Which operators carry a lower bound: one Be–H σ bond and one Li–Be σ bond of the molecule [Li][BeH] with its Be–H bond stretched to 2.90 Å

The molecule BeHLi (SMILES [Li][BeH]), with its Be–H bond stretched from 1.36 to 2.90 Å. Bond lengths in Å: Li–Be 2.21. We keep 4 electrons in 4 localized RHF/6-31G* orbitals, and freeze the other 4. Filled in the mean field: 1 = σ(Be–H), 2 = σ(Li–Be). Empty: 3 = σ*(Li–Be), 4 = σ*(Be–H).

Let a_p and b_p remove an up and a down electron from orbital p, and E_pq = a_p†a_q + b_p†b_q. Then H = Σ h_pq E_pq + ½ Σ (pq|rs) (E_pq E_rs − δ_qr E_ps) is defined by these rounded integrals, with h_pq = h_qp and (pq|rs) = (qp|rs) = (rs|pq). Any others are set to zero. That can drop small repulsion integrals, apart from their mean field, which we add to h. With that and the rounding, this H is only a model of the active space. Energies are in millihartree.
h11 = −982, h22 = −1052, h33 = −575, h44 = −908, h12 = −28, h13 = −2, h14 = −10, h23 = 114, h24 = −15, h34 = 13
(11|11) = 413, (11|22) = 177, (11|33) = 148, (11|44) = 342, (22|22) = 366, (22|33) = 274, (22|44) = 262, (33|33) = 230, (33|44) = 202, (44|44) = 373
(12|12) = 9, (13|13) = 2, (14|14) = 111, (23|23) = 47, (24|24) = 31, (34|34) = 6
(11|12) = 18, (11|13) = 6, (11|14) = −95, (11|23) = −23, (11|24) = 27, (11|34) = 12, (22|12) = −14, (22|13) = −3, (22|14) = 60, (22|23) = −66, (22|24) = −34, (22|34) = 9, (33|12) = −10, (33|13) = −4, (33|14) = 40, (33|23) = −34, (33|24) = −22, (33|34) = 3, (44|12) = 19, (44|13) = 3, (44|14) = −6, (44|23) = −52, (44|24) = 28, (44|34) = 9
(12|13) = 2, (12|14) = 4, (12|23) = −2, (12|24) = 16, (13|23) = −4, (13|34) = 2, (14|23) = −17, (14|24) = 4, (14|34) = −5, (23|24) = 2, (23|34) = −9, (24|34) = −5

E₀ is the lowest energy of this finite-basis H for 4 electrons with total spin 0. ⟨H⟩ is linear in the moments γ_pq = ⟨E_pq⟩ and Γ(pq|rs) = ⟨E_pq E_rs⟩ − δ_qr γ_ps, the spin-free one- and two-electron reduced density matrices (RDMs). As H is real, we can take the state to be real, with γ_pq = γ_qp and Γ(pq|rs) = Γ(rs|pq) = Γ(qp|sr). Minimizing ⟨H⟩ over all values of the moments that meet a chosen set of necessary conditions is a semidefinite program, and gives a lower bound (the variational 2-RDM method, or bootstrap).

Our operators are the excitations E_pq, the triplet excitations M_pq = √6 b_p†a_q, the singlet pairs S_pq = b_q a_p + b_p a_q, the triplet pairs T_pq = √6 a_q a_p, the hole pairs S† and T†, and c_p = √2 a_p and c†. The square roots only clear fractions. Averaging a state over all directions of its spin leaves γ and Γ unchanged, so we always do so, for trial states too. Then γ and Γ determine the averages of our operators' products. Normal ordering gives
⟨E_pq†E_rs⟩ = δ_pr γ_qs + Γ(qp|rs)
⟨M_pq†M_rs⟩ = 3δ_pr γ_qs − Γ(qp|rs) − 2Γ(qs|rp)
⟨S_pq†S_rs⟩ = Γ(pr|qs) + Γ(ps|qr)
⟨T_pq†T_rs⟩ = Γ(pr|qs) − Γ(ps|qr)
For holes, add 2δ_pq w_rs + 2δ_rs w_pq − δ_ps w_rq − δ_rq w_ps to each Γ(pq|rs), where w = δ − γ.

The N-representability conditions that we impose are:
- Sum rules, two for the number of electrons and one for the total spin: R = Σ γ_pp − 4, R_pq = Σ_r Γ(pq|rr) − 3γ_pq and V_pq = Σ_r Γ(pr|rq) are zero.
- Box bounds: 0 ≤ γ_pp ≤ 2, 0 ≤ Γ(pp|qq) ≤ 4, and any other γ is within ±1 and Γ within ±2.
- ⟨A†A⟩ ≥ 0 for each single operator A above.
- The square O†O has ⟨O†O⟩ ≥ 0 for every real combination O of the operators in a chosen basis, so that their moment matrix ⟨A†B⟩ is positive semidefinite. It has a block for each type of operator, and the constant 1 counts as type E. Complete blocks give the P (S, T), Q (S†, T†) and G (E, M) conditions.

This H is small enough to diagonalize, so we do that first. To make a trial state, we take the main kets of the exact lowest state, and optimize and round their amplitudes. This trial state, which we don't normalize, gives an upper bound. In its kets, pq creates the singlet pair a_p†b_q† + a_q†b_p†, and pp creates a_p†b_p†.
ψ = 200|11 22⟩ − 60|22 44⟩ + 20|14 22⟩ − 13|11 33⟩ − 6|11 44⟩ − 6|13 22⟩ + 5|14 23⟩ + 5|22 34⟩ − 5|23 44⟩ + 4|11 23⟩ + 4|33 44⟩ − 2|12 33⟩ − 2|14 33⟩
Its energy is U ≈ −2638.086, and its correlation energy, counted from its first ket, is 39. The orbitals hold 1.81, 1.99, 0.02 and 0.19 electrons, each rounded separately. By the gap we mean U minus the lower bound, and by a gain or loss a rise or fall of the lower bound. We also use E₀ to judge our progress and decide when to stop.

We start with all 73 operators in the basis. The bound is then −2639.777, and the gap is 1.691. Adding the T1 and T2 conditions as well, ⟨O†O + OO†⟩ ≥ 0 for every cubic O, would leave 0.184. The question is which of our operators the bound needs, if we let the gap grow to a limit of about 14. Choices are made before rounding, and ties or very near ties are broken arbitrarily. Gains, losses and computed bounds follow from the rounded gaps, so a very small gain or loss shows as zero. Moments, matrix entries, weights and other diagnostics are each rounded from unrounded values, so they can disagree in the last digits, or show as zero when small. Numbers are computed in floating point unless they are called proved. Proved bounds are rounded outwards, and the windows between them come from the printed numbers, as do percentages. By the minimizer we mean the optimal moments, taken near their analytic centre if they aren't unique.

Leaving aside the smallest blocks:
block | operators | gap without it | gap with no other block
E | 17 | 19.82 | 30.5
M | 16 | 1.957 | 287.6
S | 10 | 1.927 | 681
S† | 10 | 5.17 | 616
T | 6 | 1.691 | 2745
T† | 6 | 1.691 | 2745

The dual solution is a certificate: it writes ⟨H⟩ as the bound plus nonnegative terms, such as weighted squares. A term's slack is its value in ψ, so the slacks add up to the gap and show where the bound, or ψ, falls short. In a tight certificate, an operator's square can therefore have a large weight only if the operator nearly annihilates ψ. A certificate's split into squares isn't unique, so squares that we quote in different places can come from different splits.

These are some of the certificate's main squares:
weight | operator | slack
144 | E23 + 0.2 E11 − 0.15 E14 − 0.42 + … | 0.20
78 | E11 + 0.91 E44 − 0.53 E14 − 1.88 + … | 0.38
66 | S14† − 0.61 S11† − 0.15 S23† + 0.11 S22† + … | 0.06
37 | E14 + 0.34 E24 + 0.3 E41 + 0.21 E44 + … | 0.15
24 | S44 + 0.3 S11 − 0.09 S13 + 0.08 S33 + … | 0.15
21 | S11† + 0.64 S12† − 0.43 S23† + 0.42 S24† + … | 0.07
Since E23 puts an electron into the nearly full σ(Li–Be), it nearly annihilates ψ, and its square averages to only 0.017 there.
The sum E11 + E44 counts the electrons in σ(Be–H) and σ*(Be–H) together, and that number fluctuates much less than its parts: its variance is 0.0061 in ψ, against 0.32 for E11 alone.
Since S23† puts an electron into the nearly full σ(Li–Be), it nearly annihilates ψ, and its square averages to only 0.010 there.

Losses from leaving out sum rules instead: the R_pp → 0.000; the other R_pq → 0.000; the spin rules → 0.033; all but R → 0.440.

We first remove the whole of blocks T, T†, c and c†, which leaves a gap of 1.789. We then try removing each operator in turn, and drop E22, M22, M24, M31, S13, S14, S23, S24 and S34, which add little. That leaves a gap of 1.831. From here we remove one operator at a time. Removing an operator is like adding an infinite ε to its diagonal entry in the moment matrix. As ε grows, the bound falls at the rate Z, the operator's diagonal entry in the certificate's Gram matrix. But Z shrinks as other operators take over, at first over the range r = −Z/(dZ/dε). So Zr is a rough guide to the loss. It is usually too low, and far too low if the others can't take over fully. One extra solve gives Z and r for every operator, from the interior-point solver's Hessian on the central path at a barrier weight of gap/200. The first time, we try every removal by solving again. After that we try the four with the least Zr, five at random, and those that lost least when last tried. We take the one that loses least, and the tables show it with a random sample of the others that we tried.

Next we remove these, with the gap after each: E31 → 1.846; M32 → 1.864.

With 42 operators left, the gap is 1.864. We try 9 removals, and show 6.
operator | Z | r | Zr | loss
E12 | 0.83 | 0.073 | 0.061 | 0.104
M13 | 2.5 | 0.037 | 0.093 | 0.194
M14 | 4.2 | 0.010 | 0.042 | 0.123
M33 | 1.8 | 0.010 | 0.018 | 0.032
M34 | 0.67 | 0.29 | 0.19 | 0.315
S12 | 0.020 | 1.1 | 0.022 | 0.028
We remove S12, which takes a singlet pair from σ(Be–H) and σ(Li–Be).
The new minimizer has Γ(13|13) = 0.007 (−0.001 in ψ; coefficient 2 in ⟨H⟩, counting every term with this moment) and Γ(14|24) = −0.027 (−0.002 in ψ; coefficient 8 in ⟨H⟩). For A = S44, B = S33, C = S11 and D = S12,
⟨A†A⟩ = 2Γ(44|44) = 0.3310
⟨A†B⟩ = 2Γ(34|34) = 0.0096, ⟨B†B⟩ = 2Γ(33|33) = 0.0248
⟨A†C⟩ = 2Γ(14|14) = −1.0771, ⟨B†C⟩ = 2Γ(13|13) = 0.0132, ⟨C†C⟩ = 2Γ(11|11) = 3.586
⟨A†D⟩ = 2Γ(14|24) = −0.055, ⟨B†D⟩ = 2Γ(13|23) = 0.028, ⟨C†D⟩ = 2Γ(11|12) = 0.004, ⟨D†D⟩ = Γ(11|22) + Γ(12|21) = 1.80
So O = A − 0.5B + 0.3C + 0.04D has ⟨O†O⟩ = −0.0024, against 0.0055 in ψ.

Next we remove M33, which leaves a gap of 1.943.

With 40 operators left, the gap is 1.943. We try 9 removals, and show 7.
operator | Z | r | Zr | loss
E12 | 0.84 | 0.068 | 0.057 | 0.088
E42 | 0.14 | 0.82 | 0.11 | 0.224
M14 | 4.5 | 0.0083 | 0.037 | 0.089
M23 | 0.84 | 0.050 | 0.042 | 0.067
M41 | 0.42 | 0.11 | 0.046 | 0.093
S44 | 20 | 0.0086 | 0.17 | 0.239
S34† | 0.15 | 1.0 | 0.15 | 0.208
We remove M23, which moves an electron from σ*(Li–Be) to σ(Li–Be) and flips its spin.
The new minimizer has Γ(13|24) = −0.10 (−0.04 in ψ; coefficient 0 in ⟨H⟩). For A = M44, B = M14, C = M23 and D = M41,
⟨A†A⟩ = 3γ44 − 3Γ(44|44) = 0.060
⟨A†B⟩ = −3Γ(14|44) = 0.1599, ⟨B†B⟩ = 3γ44 − 2Γ(11|44) − Γ(14|41) = 0.497
⟨A†C⟩ = −Γ(23|44) − 2Γ(24|43) = −0.0101, ⟨B†C⟩ = −2Γ(12|34) − Γ(14|32) = 0.011, ⟨C†C⟩ = 3γ33 − 2Γ(22|33) − Γ(23|32) = 0.044
⟨A†D⟩ = 3γ14 − 3Γ(14|44) = 0.526, ⟨B†D⟩ = −3Γ(14|14) = 1.619, ⟨C†D⟩ = −2Γ(13|24) − Γ(14|23) = 0.112, ⟨D†D⟩ = 3γ11 − 2Γ(11|44) − Γ(14|41) = 5.379
So O = A + 0.9B + 0.8C − 0.4D has ⟨O†O⟩ = −0.019, against 0.050 in ψ.

Next we remove M42, which leaves a gap of 2.061.

With 38 operators left, the gap is 2.061. We try 8 removals.
operator | Z | r | Zr | loss
E11 | 90 | 0.031 | 2.8 | 5.62
E12 | 0.69 | 0.080 | 0.055 | 0.099
E41 | 4.5 | 0.083 | 0.37 | 12.22
M13 | 2.3 | 0.028 | 0.064 | 0.106
M14 | 5.5 | 0.0094 | 0.052 | 0.092
M34 | 0.59 | 0.30 | 0.18 | 0.303
M41 | 0.48 | 0.11 | 0.053 | 0.082
S22† | 52 | 0.095 | 4.9 | 3.75
We remove M41, which moves an electron from σ(Be–H) to σ*(Be–H) and flips its spin.

Next we remove these, with the gap after each: M14 → 2.153; M13 → 2.243.

With 35 operators left, the gap is 2.243. We try 9 removals, and show 5.
operator | Z | r | Zr | loss
E13 | 7.2 | 0.014 | 0.10 | 0.610
E43 | 10 | 0.0082 | 0.082 | 2.31
M43 | 3.2 | 0.023 | 0.074 | 0.061
S33 | 8.9 | 0.010 | 0.089 | 0.112
S44† | 4.5 | 0.51 | 2.3 | 4.74
We remove M43, which moves an electron from σ*(Li–Be) to σ*(Be–H) and flips its spin.
The new minimizer has Γ(33|44) = 0.033 (0.007 in ψ). For A = M43, B = M21, C = M44 and D = M12,
⟨A†A⟩ = 3γ33 − 2Γ(33|44) − Γ(34|43) = 0.012
⟨A†B⟩ = −Γ(12|43) − 2Γ(13|42) = −0.001, ⟨B†B⟩ = 3γ11 − 2Γ(11|22) − Γ(12|21) = 0.029
⟨A†C⟩ = 3γ34 − 3Γ(34|44) = −0.033, ⟨B†C⟩ = −Γ(12|44) − 2Γ(14|42) = 0.011, ⟨C†C⟩ = 3γ44 − 3Γ(44|44) = 0.065
⟨A†D⟩ = −Γ(12|34) − 2Γ(14|32) = 0.047, ⟨B†D⟩ = −3Γ(12|12) = −0.095, ⟨C†D⟩ = −Γ(12|44) − 2Γ(14|42) = 0.011, ⟨D†D⟩ = 3γ22 − 2Γ(11|22) − Γ(12|21) = 0.51
So O = A − 0.6B + 0.5C − 0.2D has ⟨O†O⟩ = −0.023, against 0.046 in ψ.

With 34 operators left, the gap is 2.304. We try 11 removals, and show 7.
operator | Z | r | Zr | loss
E12 | 1.4 | 0.10 | 0.14 | 0.204
E14 | 55 | 0.014 | 0.77 | 16.12
E43 | 11 | 0.0073 | 0.080 | 2.26
M34 | 0.47 | 0.33 | 0.16 | 0.259
S22 | 0.10 | 1.1 | 0.11 | 0.148
S33 | 7.3 | 0.010 | 0.073 | 0.091
S11† | 59 | 0.080 | 4.7 | 7.98
We remove S33, which takes a singlet pair from σ*(Li–Be).
The new minimizer has Γ(34|34) = −0.024 (0.003 in ψ; coefficient 6 in ⟨H⟩), Γ(11|11) = 1.79, Γ(12|12) = 0.03, Γ(13|13) = −0.005, Γ(14|14) = −0.541, Γ(22|22) = 1.97, Γ(23|23) = −0.17, Γ(24|24) = −0.10, Γ(33|33) = 0.010 and Γ(44|44) = 0.167. For O = S33 + 0.9 S44 + 0.3 S11 + 0.1 S22,
⟨O†O⟩ = 2Γ(33|33) + 1.62Γ(44|44) + 0.18Γ(11|11) + 0.02Γ(22|22) + 3.6Γ(34|34) + 1.2Γ(13|13) + 0.4Γ(23|23) + 1.08Γ(14|14) + 0.36Γ(24|24) + 0.12Γ(12|12) = 0.652 (diagonal) − 0.777 (cross terms) = −0.125, against 0.007 in ψ.

With 33 operators left, the gap is 2.395. We try 11 removals, and show 7.
operator | Z | r | Zr | loss
1 | 328 | 0.011 | 3.6 | 6.68
E11 | 90 | 0.044 | 4.0 | 8.22
E12 | 1.4 | 0.10 | 0.14 | 0.238
E32 | 1.3 | 1.9 | 2.5 | 3.94
M12 | 0.20 | 0.37 | 0.074 | 0.137
S22 | 0.038 | 2.0 | 0.076 | 0.128
S13† | 1.7 | 0.16 | 0.27 | 0.83
We remove S22, which takes a singlet pair from σ(Li–Be).
The new minimizer has Γ(24|24) = −0.113 (−0.05 in ψ; coefficient 31 in ⟨H⟩), Γ(11|11) = 1.797, Γ(12|12) = 0.03, Γ(14|14) = −0.541, Γ(22|22) = 1.97 and Γ(44|44) = 0.1630. For O = S44 + 0.3 S11 + 0.05 S22,
⟨O†O⟩ = 2Γ(44|44) + 0.18Γ(11|11) + 0.005Γ(22|22) + 1.2Γ(14|14) + 0.2Γ(24|24) + 0.06Γ(12|12) = 0.3260 + 0.3235 + 0.0099 − 0.6492 − 0.0226 + 0.0018 = −0.0106, against 0.0063 in ψ.

Next we remove these, with the gap after each: S11 → 2.562; S44 → 2.562; M12 → 2.687; M21 → 2.927.

With 28 operators left, the gap is 2.927. We try 9 removals, and show 8.
operator | Z | r | Zr | loss
E11 | 97 | 0.046 | 4.5 | 7.75
E12 | 2.0 | 0.13 | 0.26 | 0.43
E14 | 84 | 0.039 | 3.3 | 19.07
E44 | 87 | 0.061 | 5.3 | 14.66
M34 | 0.34 | 0.28 | 0.10 | 0.17
S23† | 7.1 | 0.015 | 0.11 | 0.27
S33† | 0.62 | 3.3 | 2.0 | 7.96
S34† | 0.15 | 0.92 | 0.14 | 0.24
We remove M34, which moves an electron from σ*(Be–H) to σ*(Li–Be) and flips its spin.
The new minimizer has this moment matrix. For A = M11, B = M44 and C = M34,
⟨A†A⟩ = 3γ11 − 3Γ(11|11) = 0.051
⟨A†B⟩ = −Γ(11|44) − 2Γ(14|41) = −0.0634, ⟨B†B⟩ = 3γ44 − 3Γ(44|44) = 0.078
⟨A†C⟩ = −Γ(11|34) − 2Γ(13|41) = 0.021, ⟨B†C⟩ = −3Γ(34|44) = 0.058, ⟨C†C⟩ = 3γ44 − 2Γ(33|44) − Γ(34|43) = 0.49
So O = A + 0.9B − 0.1C has ⟨O†O⟩ = −0.010, against 0.0040 in ψ.

With 27 operators left, the gap is 3.10. We try 8 removals, and show 6.
operator | Z | r | Zr | loss
E12 | 2.3 | 0.14 | 0.32 | 0.57
E41 | 7.8 | 0.32 | 2.5 | 15.71
M11 | 11 | 0.020 | 0.22 | 0.20
S23† | 8.0 | 0.014 | 0.11 | 0.27
S34† | 0.20 | 1.0 | 0.20 | 0.41
S44† | 4.6 | 0.57 | 2.6 | 22.57
We remove M11, which flips the spin in σ(Be–H).
The new minimizer has Γ(11|11) = 1.799 (1.791 in ψ) and Γ(14|41) = 0.022 (0.019 in ψ; coefficient 111 in ⟨H⟩). For A = M11 and B = M44,
⟨A†A⟩ = 3γ11 − 3Γ(11|11) = 0.044
⟨A†B⟩ = −Γ(11|44) − 2Γ(14|41) = −0.066, ⟨B†B⟩ = 3γ44 − 3Γ(44|44) = 0.070
So O = A + 0.8B has ⟨O†O⟩ = −0.017, against 0.010 in ψ.

Next we remove these, with the gap after each: M44 → 3.30; S23† → 3.62; S34† → 3.97.

With 23 operators left, the gap is 3.97. We try 8 removals, and show 5.
operator | Z | r | Zr | loss
1 | 357 | 0.013 | 4.6 | 23.11
E23 | 113 | 0.095 | 11 | 72.6
E42 | 0.29 | 1.1 | 0.32 | 0.58
S12† | 16 | 0.040 | 0.64 | 1.03
S13† | 2.1 | 0.20 | 0.42 | 0.91
We remove E42, which moves an electron from σ(Li–Be) to σ*(Be–H).
The new minimizer has Γ(24|24) = −0.14 (−0.05 in ψ; coefficient 31 in ⟨H⟩) and Γ(24|34) = 0.004 (−0.001 in ψ; coefficient −10 in ⟨H⟩). For A = E24, B = E43, C = E33 and D = E42,
⟨A†A⟩ = γ44 + Γ(24|42) = 0.0113
⟨A†B⟩ = Γ(24|34) = 0.0042, ⟨B†B⟩ = γ33 + Γ(34|43) = 0.016
⟨A†C⟩ = Γ(24|33) = 0.0090, ⟨B†C⟩ = Γ(33|34) = −0.011, ⟨C†C⟩ = γ33 + Γ(33|33) = 0.057
⟨A†D⟩ = Γ(24|24) = −0.135, ⟨B†D⟩ = γ23 + Γ(24|43) = 0.055, ⟨C†D⟩ = Γ(24|33) = 0.009, ⟨D†D⟩ = γ22 + Γ(24|42) = 1.79
So O = A − 0.5B − 0.3C + 0.1D has ⟨O†O⟩ = −0.0076, against 0.013 in ψ.

Next we remove S13†, which leaves a gap of 5.31.

With 21 operators left, the gap is 5.31. We try 7 removals, and show 6.
operator | Z | r | Zr | loss
E11 | 95 | 0.053 | 5.0 | 112.0
E12 | 3.4 | 0.15 | 0.51 | 0.90
E34 | 3.7 | 0.23 | 0.85 | 4.55
E43 | 29 | 0.071 | 2.1 | 32.9
S12† | 14 | 0.023 | 0.32 | 0.75
S24† | 24 | 0.020 | 0.48 | 2.05
We remove S12†, which puts a singlet pair into σ(Be–H) and σ(Li–Be). That makes E11 matter more: its loss rises from 112.0 to 269.5.
The new minimizer has Γ(13|23) = 0.12 (0.02 in ψ; coefficient −8 in ⟨H⟩) and γ12 = −0.011 (0.001 in ψ; coefficient −56 in ⟨H⟩). For A = S12†, B = S22† and C = S33†,
⟨A†A⟩ = 2 − γ11 − γ22 + Γ(11|22) + Γ(12|21) = 0
⟨A†B⟩ = −2γ12 + 2Γ(12|22) = 0.043, ⟨B†B⟩ = 4 − 4γ22 + 2Γ(22|22) = 0.07
⟨A†C⟩ = 2Γ(13|23) = 0.25, ⟨B†C⟩ = 2Γ(23|23) = −0.42, ⟨C†C⟩ = 4 − 4γ33 + 2Γ(33|33) = 3.89
So O = A − 0.8B − 0.1C has ⟨O†O⟩ = −0.10, against 0.011 in ψ.

With 20 operators left, the gap is 6.06. We try 7 removals.
operator | Z | r | Zr | loss
E11 | 108 | 0.12 | 13 | 269.5
E12 | 3.2 | 0.15 | 0.48 | 0.95
E13 | 51 | 0.11 | 5.6 | 91.5
E21 | 59 | 0.069 | 4.1 | 16.80
E34 | 3.2 | 0.23 | 0.74 | 4.27
S24† | 15 | 0.014 | 0.21 | 1.95
S33† | 0.60 | 3.2 | 1.9 | 7.56
We remove E12, which moves an electron from σ(Li–Be) to σ(Be–H).

Next we remove S24†, which leaves a gap of 9.97.

Every removal that we try now would take the gap past our limit, so we stop. A check of all the removals shows that the cheapest, of S33†, would raise it to 17.50. We end with these 18 operators, for which the bound is −2648.06 and the gap is 9.97:
Block E: all but E12, E22, E31 and E42
Block S†: S11†, S14†, S22†, S33†, S44†

Losses don't add. Two operators that can stand in for each other lose more together than the sum, and two that need each other lose less. We try a random 40 of the 118 pairs that share an orbital or a block. These are the three that lose most relative to the sum, the two that lose least, and three more at random:
A | B | without A | without B | without both
1 | E44 | 283.5 | 471 | 591
E11 | E14 | 518 | 107.0 | 578
E14 | E41 | 107.0 | 38.9 | 354
E24 | E32 | 524 | 38.5 | 555
E32 | S33† | 38.5 | 7.53 | 125.1
E41 | S44† | 38.9 | 76.6 | 262.7
E43 | S44† | 45.0 | 76.6 | 132.0
S22† | S44† | 142.4 | 76.6 | 159.8

For comparison, a greedy search upwards from an empty basis picks these, with the gap after each: S11† and S14† → 2355; S44† → 2034; S12† and S24† → 1349; S22† and S33† → 1036; S23† → 872; S13† → 746; S34† → 616; E24 and E33 → 476; E21 → 373; E34 → 275.0; E31 → 198.6; E44 → 132.6; E41 → 108.9; E43 → 94.5.

For a proof in whole numbers, we take the conditions that we chose, and leave out operators or split blocks wherever that loses little. We then search for whole numbers near their sum-of-squares certificate for 10⟨H⟩, by lattice reduction and simulated annealing, having found nothing good enough for 2⟨H⟩ or 4⟨H⟩. Each Gram matrix Z below is given by its lower triangle. It is positive semidefinite, since in Gaussian elimination every pivot is positive, and so Σ Z_AB ⟨A†B⟩ ≥ 0.

1: 3951
E23: −798 1130
E11: −2066 374 1088
E14: 891 −144 −533 1044
E44: −1761 128 922 −289 878
E24: −1277 95 647 66 620 720
E21: −622 −79 320 40 304 316 502
E33: −295 272 156 −152 17 157 14 388
E13: −47 −14 31 75 60 0 20 −69 353
E43: −143 −123 87 −19 161 −50 0 −63 176 337
E41: 285 −93 −169 329 −83 40 3 −48 0 −15 110
E34: 134 −54 −57 −94 −86 −70 0 78 4 10 −31 54
E32: −150 139 76 −77 32 20 −20 48 −40 −36 −26 −4 25
Pivots: 3951, 969, 5.7, 95, 23, 66, 138, 124, 55, 7.4, 0.36, 0.60, 0.06

S11†: 462
S22†: 23 387
S14†: −346 80 287
S44†: 113 77 −66 41
S33†: 5 48 8 10 6
Pivots: 462, 386, 3.4, 0.04, 0.01

Single squares, with |O|² = O†O: 83|M22|² + 273|T14†|²
Sum rules: −4185 R + 83 R11 − 228 R12 − 60 R13 + 1200 R14 + 1687 R22 − 1360 R23 − 754 R24 + 1053 R33 + 180 R34 + 933 R44 − 30 V11 − 52 V12 + 118 V13 − 312 V14 − 382 V22 + 40 V23 + 74 V24 − 303 V33 − 150 V34 − 28 V44
Subtract the averages of all these from 10⟨H⟩. For example, these coefficients of 10⟨H⟩ split as follows:
γ23: 2280 = −1800 (E) + 4080 (sum rules)
Γ(11|14): −1900 = −1404 (E) − 1384 (S†) + 888 (sum rules)
Γ(12|21): 90 = 502 (E) − 412 (sum rules)
Γ(12|24): 320 = 632 (E) − 312 (sum rules)
Γ(14|14): 1110 = 658 (E) + 452 (S†)
Γ(14|22): 1200 = 1200 (sum rules)
Γ(22|23): −1320 = −1320 (sum rules)
Γ(23|23): 470 = 278 (E) + 192 (S†)
Γ(24|42): 310 = 720 (E) − 410 (sum rules)
The remainder is −26487 + 32Γ(11|33) − 2Γ(12|12) + 2Γ(24|24), which by the box bounds is at least −26495.
So E₀ ≥ −26495/10. The computed bound was −2648.06, so this shorter proof gives up 1.44.

With the trial state, we have proved −2649.50 ≤ E₀ ≤ −2638.08, a window of 11.42, or 29% of ψ's correlation energy. Our earlier diagonalization gave E₀ ≈ −2638.27, so the lower bound is off by 11.23 and the upper by 0.19.